Lowest energy at 6 flux quanta per cell in a hexagonal lattice with plane group p6

A spinless charge in the infinite plane has H = (−i∇ − A)² + V, with

V = −0.4 C₁ + 0.3 C₂ − 0.2 C₃
C₁ = cos x + cos y + cos(x − y)
C₂ = cos(3x − y) + cos(2x − 3y) + cos(x + 2y)
C₃ = cos(3x − 2y) + cos(2x + y) + cos(x − 3y)

The coordinates are the phases bᵢ·r of the cell's reciprocal basis, so ∇² = ∂x² + ∂x∂y + ∂y², with energies in units of ħ²b₁²/2m. Reciprocal vectors G = (h, j) have integer entries, and |G|² = h² + hj + j². Lengths are in units of 1/b₁. The field B = curl A is uniform, and B times the cell's area is 2π × 6. Bound the bottom E₀ of the spectrum.

Bounds are rounded outwards (lower ones down, upper ones up) unless marked ≈, and the factors exp(−X/2) and √(1 − exp(−X)) below are rounded up. Percentages come from the printed numbers.

The cell's area is 4π²/√0.75, so B ≈ 0.82699, and without V the Landau levels are (2n + 1)B. Term by term V ≥ −(0.4×3 + 0.3×3 + 0.2×3) = −2.7, and subdividing the cell proves V ≥ v = −0.975. Hence E₀ ≥ B + v ≥ −0.149. By the diamagnetic inequality, E₀ is also at least its value with no field, which plane waves put above −0.298. To mix the two, let K = (−i∇ − A)² ≥ B and write H = 0.8K + (0.2K + V). The bracket is at least the bottom of −0.2∇² + V, which plane waves put above −0.693. So E₀ ≥ 0.8B − 0.693 ≥ −0.032, better than either.

Let P project on the lowest Landau level. It turns a wave exp(iG·r) into exp(−X/2) times a unitary, with X = |G|²/2B. These are the waves of V and V²:

wave | G² | sum of coefficients' sizes ≤ | X | exp(−X/2) ≤
C₁ | 1 | 3 | 0.6046 | 0.740
C₂ | 7 | 3 | 4.23 | 0.121
C₃ | 7 | 3 | 4.23 | 0.121
C₄ = cos(2x − y) + cos(x − 2y) + cos(x + y) | 3 | 3 | 1.814 | 0.404
C₅ = cos 2x + cos 2y + cos(2x − 2y) | 4 | 3 | 2.42 | 0.299
C₆ = cos 3x + cos 3y + cos(3x − 3y) | 9 | 3 | 5.44 | 0.066
C₇ = cos(4x − 2y) + cos(2x − 4y) + cos(2x + 2y) | 12 | 3 | 7.26 | 0.027
C₈ = cos(4x − y) + cos(3x − 4y) + cos(x + 3y) | 13 | 3 | 7.86 | 0.020
C₉ = cos(4x − 3y) + cos(3x + y) + cos(x − 4y) | 13 | 3 | 7.86 | 0.020
C₁₀ = cos 4x + cos 4y + cos(4x − 4y) | 16 | 3 | 9.67 | 0.008
C₁₁ = cos(5x − y) + cos(4x − 5y) + cos(x + 4y) | 21 | 3 | 12.7 | 0.002
C₁₂ = cos(5x − 4y) + cos(4x + y) + cos(x − 5y) | 21 | 3 | 12.7 | 0.002
C₁₃ = cos 5x + cos 5y + cos(5x − 5y) | 25 | 3 | 15.1 | 0.001
C₁₄ = cos(6x − 3y) + cos(3x − 6y) + cos(3x + 3y) | 27 | 3 | 16.3 | 0.001
C₁₅ = cos(6x − 2y) + cos(4x − 6y) + cos(2x + 4y) | 28 | 3 | 16.9 | 0.001
C₁₆ = cos(6x − 4y) + cos(4x + 2y) + cos(2x − 6y) | 28 | 3 | 16.9 | 0.001

So ‖PVP‖ ≤ 1.2×0.74 + 0.9×0.121 + 0.6×0.121 = 1.0695. Each wave leaks out of the level with amplitude √(1 − exp(−X)), so the squared coupling to higher levels is at most (1.2×0.674 + 0.9×0.993 + 0.6×0.993)² ≤ 5.283. It's also at most ‖PV²P‖, and
V² = 0.435 + 0.1 C₁ + 0.17 C₂ − 0.08 C₃ + 0.06 C₄ + 0.04 C₅ − 0.04 C₆ − 0.1 C₇ − 0.12 C₈ + 0.08 C₉ − 0.06 C₁₀ + 0.04 C₁₁ + 0.09 C₁₂ − 0.06 C₁₃ − 0.06 C₁₄ + 0.045 C₁₅ + 0.02 C₁₆
makes that at most 0.435 + 0.3×0.74 + 0.51×0.121 + 0.24×0.121 + 0.18×0.404 + 0.12×0.299 + 0.12×0.066 + 0.3×0.027 + 0.36×0.02 + 0.24×0.02 + 0.18×0.008 + 0.12×0.002 + 0.27×0.002 + 0.18×0.001 + 0.18×0.001 + 0.135×0.001 + 0.06×0.001 ≤ 0.888. The two blocks of H are at least B − 1.0695 ≥ −0.2426 and 3B + v ≥ 1.5059. The 2×2 matrix with that diagonal and squared coupling 0.888 gives E₀ ≥ −0.654, which is no improvement. From above, the level's Gaussian state damps each wave by exp(−X). Centred at (0, 0)π, where C₁ ≈ 3.00, C₂ ≈ 3.00 and C₃ ≈ 3.00, it gives E₀ ≤ 0.176.

The unitaries for (1, 0) and (0, 1) commute up to exp(±2πi × 1/6), so they reduce to 6×6 clock and shift matrices, times phases exp(iθ₁) and exp(iθ₂). Now let P keep N levels. At each θ, Ritz's method gives an upper bound. Any E < (2N + 1)B + v is a lower one if no eigenvalue falls below it on subtracting [PV²P − (PVP)²]/[(2N + 1)B + v − E] (Schur). The best state's energy is stationary in θ, so a grid of half-spacing δ misses it by at most ½Σ|V(G)|(|h| + |j|)²δ² ≈ 13.7δ², an allowance that the lower bounds include.

N | (2N + 1)B + v | E₀ ≥ | E₀ ≤ | width/(B − E₀) | allowance for θ | time
1 | 1.51 | 0.026 | 0.167 | 19% | 0.0013 | 1.9 s
2 | 3.16 | 0.090 | 0.111 | 2.9% | 0.0013 | 2.4 s
4 | 6.47 | 0.0987 | 0.1041 | 0.74% | 0.0013 | 3.3 s
8 | 13.08 | 0.1005 | 0.1026 | 0.29% | 0.0013 | 8.7 s
14 | 23.01 | 0.1006 | 0.1020 | 0.19% | 0.0013 | 14 s

So 0.1006 ≤ E₀ ≤ 0.1020, and the lattice lowers the energy by between 0.7249 and 0.7264. The lowest level's upper bound alone finds 91% of the proved 0.7249. At other fields:

flux quanta | B | E₀ | B − E₀
0 | 0 | [−0.298, −0.297] | [0.297, 0.298]
3 | 0.4135 | [−0.156, −0.149] | [0.562, 0.570]
6 | 0.82699 | [0.1006, 0.1020] | [0.7249, 0.7264]
12 | 1.65399 | [0.787, 0.791] | [0.862, 0.867]